The spinless Salpeter equation for a particle of mass 0.5 in a sum of two powers

In the continuum in three dimensions (ħ = c = 1), H = √(p² + 0.25) + V(r), with V = r² + 15√r. Bound the lowest level E for ℓ = 0, 1 and 2. Gaps are relative to the kinetic energy, without the rest mass.

Bounds are rounded outwards (lower ones down, upper ones up). Gaps and other percentages come from the printed numbers.

Two local substitutes for the root give lower bounds. One is Herbst's inequality, which in the sector ℓ is |p| ≥ C/r with C = 2Γ(ℓ/2 + 1)²/Γ(ℓ/2 + ½)². It's applied after √(p² + 0.25) ≥ s|p| + 0.5√(1 − s²) for any s in [0, 1]. The other uses that the square root is operator monotone: for any φ(r), 0.25 + p² ≥ M = 0.25 + φ′ + (2ℓ + 2)φ/r − φ², so H ≥ V + √M if M ≥ 0. From above, the root lies below each tangent (0.25 + p² + μ²)/(2μ), which gives a Schrödinger operator, and Ritz's method can take it exactly in momentum space. All bounds are proved in interval arithmetic. Brackets show the gap to the best bound on the other side.

For ℓ = 0, where the kinetic energy is about 3.75 (uncertified):
- With C = 2/π and s = 0.99, V + 0.99C/r ≥ 9.891, with its minimum at r ≈ 0.19, and the mass adds about 0.071, so E ≥ 9.96 (61%).
- φ = 2.1/(0.5 + r) gives M = 0.25 + 4.2/(r(0.5 + r)) − 6.51/(0.5 + r)² and E ≥ 10.85 (37%), tightest at r ≈ 0.22.
- φ = 2.13/(0.5 + r) − 110r e^(−20r) gives M = 0.25 + 4.26/(r(0.5 + r)) − 6.6669/(0.5 + r)² − 330e^(−20r) + 2200r e^(−20r) + 468.6r e^(−20r)/(0.5 + r) − 12100r²e^(−40r) and E ≥ 11.24 (27%), tightest at r ≈ 0.060 and 0.27.
- The best φ solves a Klein–Gordon problem: a validated node count shows 0.25 + p² ≥ max(11.65 − V, 0)², so E ≥ 11.65 (16%).
- The nonrelativistic tangent μ = 0.5 adds 0.5 to the level of p² + V, at most 16.666, so E ≤ 17.17 (147%).
- The tangent μ = 4.4 adds about 2.228 to the level of p²/8.8 + V, at most 10.481, so E ≤ 12.71 (28%).
- The radial function e^(−5r) has ⟨V⟩ ≈ 8.002 and ⟨p²⟩ = 25, so Jensen's inequality would put its kinetic term below 5.025. Its momentum density, ∝ p²/(p² + 25)⁴, gives about 4.285, so E ≤ 12.29 (17%).
- Polynomials of 4, 6 and 8 terms times e^(−5r) give E ≤ 12.2557, 12.2535 and 12.2535 (1.7 s).
So 11.65 ≤ E ≤ 12.2535, a gap of 16%. The last Ritz step gained under 0.1% of that.

For ℓ = 1, where the kinetic energy is about 4.77 (uncertified):
- With C = π/2 and s = 1, V + C/r ≥ 13.482, with its minimum at r ≈ 0.34, so E ≥ 13.48 (33%).
- φ = 4.4e^(−0.5r) gives M = 0.25 + 17.6e^(−0.5r)/r − 2.2e^(−0.5r) − 19.36e^(−r) and E ≥ 14.17 (19%), tightest at r ≈ 0.32.
- φ = 2e^(−0.5r) + 12.5r e^(−2r) gives M = 0.25 + 8e^(−0.5r)/r − e^(−0.5r) − 4e^(−r) + 62.5e^(−2r) − 25r e^(−2r) − 50r e^(−2.5r) − 156.25r²e^(−4r) and E ≥ 14.48 (13%), tightest at r ≈ 0.30.
- The best φ gives E ≥ 14.86 (4.5%).
- The nonrelativistic tangent μ = 0.5 adds 0.5 to the level of p² + V, at most 21.471, so E ≤ 21.98 (149%).
- The tangent μ = 5.4 adds about 2.723 to the level of p²/10.8 + V, at most 12.702, so E ≤ 15.43 (12%).
- The radial function r e^(−5.8r) has ⟨V⟩ ≈ 9.828 and ⟨p²⟩ = 33.64, so Jensen's inequality would put its kinetic term below 5.822. Its momentum density, ∝ p⁴/(p² + 33.64)⁶, gives about 5.280, so E ≤ 15.11 (5.2%).
- Polynomials of 4, 6 and 8 terms times r e^(−6r) give E ≤ 15.0772, 15.0769 and 15.0768 (1.9 s).
So 14.86 ≤ E ≤ 15.0768, a gap of 4.5%. The last Ritz step gained under 0.1% of that.

For ℓ = 2, where the kinetic energy is about 5.58 (uncertified):
- With C = 8/π and s = 1, V + C/r ≥ 15.92, with its minimum at r ≈ 0.46, so E ≥ 15.92 (23%).
- φ = 7e^(−0.5r) gives M = 0.25 + 42e^(−0.5r)/r − 3.5e^(−0.5r) − 49e^(−r) and E ≥ 16.62 (10%), tightest at r ≈ 0.49.
- φ = 0.09e^(−0.5r) + 29r e^(−2r) gives M = 0.25 + 0.54e^(−0.5r)/r − 0.045e^(−0.5r) − 0.0081e^(−r) + 203e^(−2r) − 58r e^(−2r) − 5.22r e^(−2.5r) − 841r²e^(−4r) and E ≥ 16.80 (7.0%), tightest at r ≈ 0.57.
- The best φ gives E ≥ 17.08 (2.0%).
- The nonrelativistic tangent μ = 0.5 adds 0.5 to the level of p² + V, at most 25.449, so E ≤ 25.95 (159%).
- The tangent μ = 6.1 adds about 3.070 to the level of p²/12.2 + V, at most 14.409, so E ≤ 17.48 (7.2%).
- The radial function r² e^(−6.5r) has ⟨V⟩ ≈ 11.144 and ⟨p²⟩ = 42.25, so Jensen's inequality would put its kinetic term below 6.520. Its momentum density, ∝ p⁶/(p² + 42.25)⁸, gives about 6.077, so E ≤ 17.23 (2.7%).
- Polynomials of 4, 6 and 8 terms times r² e^(−10r) give E ≤ 17.1915, 17.1903 and 17.1903 (2.0 s).
So 17.08 ≤ E ≤ 17.1903, a gap of 2.0%. The last Ritz step gained under 0.1% of that.

The step from ℓ = 0 to ℓ = 1 is therefore between 2.60 and 3.43.